Closed-form bounds for a C₂₀H₁₄ hydrocarbon with four hexagons in the Hubbard model

The molecule is C₂₀H₁₄, with the SMILES C=C1C=CC2=CC(=C)C3=C(C4=CC=CC=C4C=C3)C2=C1. Its 20 carbons, numbered in that order, have one π orbital each, and the 23 bonds are 1–2–…–8, 9–10–…–18, 19–20, 2–20, 5–19, 7–9, 9–18, 10–19 and 11–16. The Hamiltonian is H = −t Σ hᵢⱼ + U Σ nᵢ↑nᵢ↓, where hᵢⱼ = Σσ (c†ᵢσ cⱼσ + h.c.) hops along a bond. Here t = 1 and U = 8, so energies are in units of t.

We bracket E₀, the lowest energy of this finite lattice model with 20 π electrons, from the bond graph and its spectrum. Working figures are rounded, while bounds come from interval arithmetic.

Bounds are rounded outwards (lower ones down, upper ones up), and working figures to the nearest. Gaps and percentages come from the printed bounds.

The graph is bipartite, with the 10 atoms 1, 3, 5, 7, 10, 12, 14, 16, 18 and 20 on one sublattice and 10 on the other, so by Lieb's theorem the ground state has spin 0. Its adjacency matrix A has no zero eigenvalues, and the eigenvalues are ±x, where y = x² solves y¹⁰ − 23y⁹ + 219y⁸ − … + 9 = 0. So x = 2.53525, 2.16950, 1.90832, 1.52027, 1.45551, 1.28837, 1, 0.86856, 0.58394 and 0.19767. Dropping the repulsion gives E₀ ≥ −2Σx ≥ −27.055.

Langer and Mattis's bound splits H − 40 by spin, into two copies of Tσ + 2Σsᵢ(nᵢσ − ½), where Tσ is one spin's hopping and sᵢ = 2nᵢ,−σ − 1 = ±1 is conserved. With s the diagonal matrix of those signs, each is at least −½tr√(A² + 4 − 2(As + sA)). Changing sign on one sublattice reverses only the last term, so by concavity it can be dropped:
E₀ ≥ 40 − tr√(A² + 4) ≈ 40 − 2(3.2292 + 2.9507 + 2.7644 + 2.5122 + 2.4736 + 2.3791 + 2.2361 + 2.1805 + 2.0835 + 2.0097) = −9.6380, and the certified bound is E₀ ≥ −9.638.

Counting closed walks avoids the eigenvalues. From tr A² = 46, Jensen's inequality gives E₀ ≥ 40 − 20√(23/10 + 4) ≥ −10.200. The graph has 23 bonds, 34 two-bond paths, 49 three-bond paths, eight three-armed stars and four 6-cycles, so tr A⁴ = 2×23 + 4×34 = 182 and tr A⁶ = 2×23 + 12×34 + 6×49 + 12×8 + 12×4 = 892. The Gauss rule with these moments of y = x² has nodes at the roots of 127y² − 789y + 659, 0.9944 and 5.2182, with weights 13.8179 and 6.1821. It can only overestimate √(y + 4), whose fourth derivative is negative, so E₀ ≥ −9.651, which recovers 98% of the 0.562 that Jensen lost.

For upper bounds, let the two spins fill the negative levels of −A with opposite staggered potentials ±Δ. At Δ = 3.7, with ω = √(x² + Δ²), each eigenvalue ±x contributes −x²/ω to the hopping energy and Δ/ω to the total staggered moment.

x | eigenvalues | ω | x²/ω | Δ/ω
2.53525 | 2 | 4.48525 | 1.43303 | 0.82493
2.16950 | 2 | 4.28914 | 1.09736 | 0.86264
1.90832 | 2 | 4.16313 | 0.87475 | 0.88875
1.52027 | 2 | 4.00015 | 0.57778 | 0.92497
1.45551 | 2 | 3.97599 | 0.53283 | 0.93059
1.28837 | 2 | 3.91789 | 0.42367 | 0.94439
1.00000 | 2 | 3.83275 | 0.26091 | 0.96536
0.86856 | 2 | 3.80058 | 0.19850 | 0.97354
0.58394 | 2 | 3.74580 | 0.09103 | 0.98777
0.19767 | 2 | 3.70528 | 0.01055 | 0.99858

The hopping energy is −11.00082, and the moment per atom is m = 0.930152. Each atom's double occupancy is (1 − mᵢ²)/4, and uneven moments only lower the total, so this spin-density wave's repulsion is at most 40(1 − m²) ≈ 5.39269, and E₀ ≤ −5.608. A self-consistent unrestricted determinant reaches −5.621, with |n↑ − n↓| = 0.97 (1, 8), 0.94 (3, 4, 6, 12, 13, 14, 15, 17, 18, 20) and 0.91 (2, 5, 7, 9, 10, 11, 16, 19) on the atoms in brackets.

A product of singlets puts the six-electron ground state on the hexagons {2, 3, 4, 5, 19, 20} and {9, 10, 11, 16, 17, 18} (at most −2.0481 each) and the two-electron one on 7–8, 12–13 and 14–15 (4 − √20 = −0.4721 each), and leaves one electron on each of atoms 1 and 6. The other eight bonds average to zero, so E₀ ≤ −5.512.

With the unrestricted determinant, −9.638 ≤ E₀ ≤ −5.621, a gap of 71% of that state's binding energy from separate atoms. The ground state is also a trial state at any other U′, with energy E₀ + (U′ − 8)D, where D = Σ⟨nᵢ↑nᵢ↓⟩. Langer and Mattis's bound is −16.874 at U′ = 3 and −3.398 at U′ = 26.5, so (−3.398 + 5.621)/18.5 ≤ D ≤ (−5.621 + 16.874)/5. The mean double occupancy D/20 therefore lies between 0.006 and 0.113.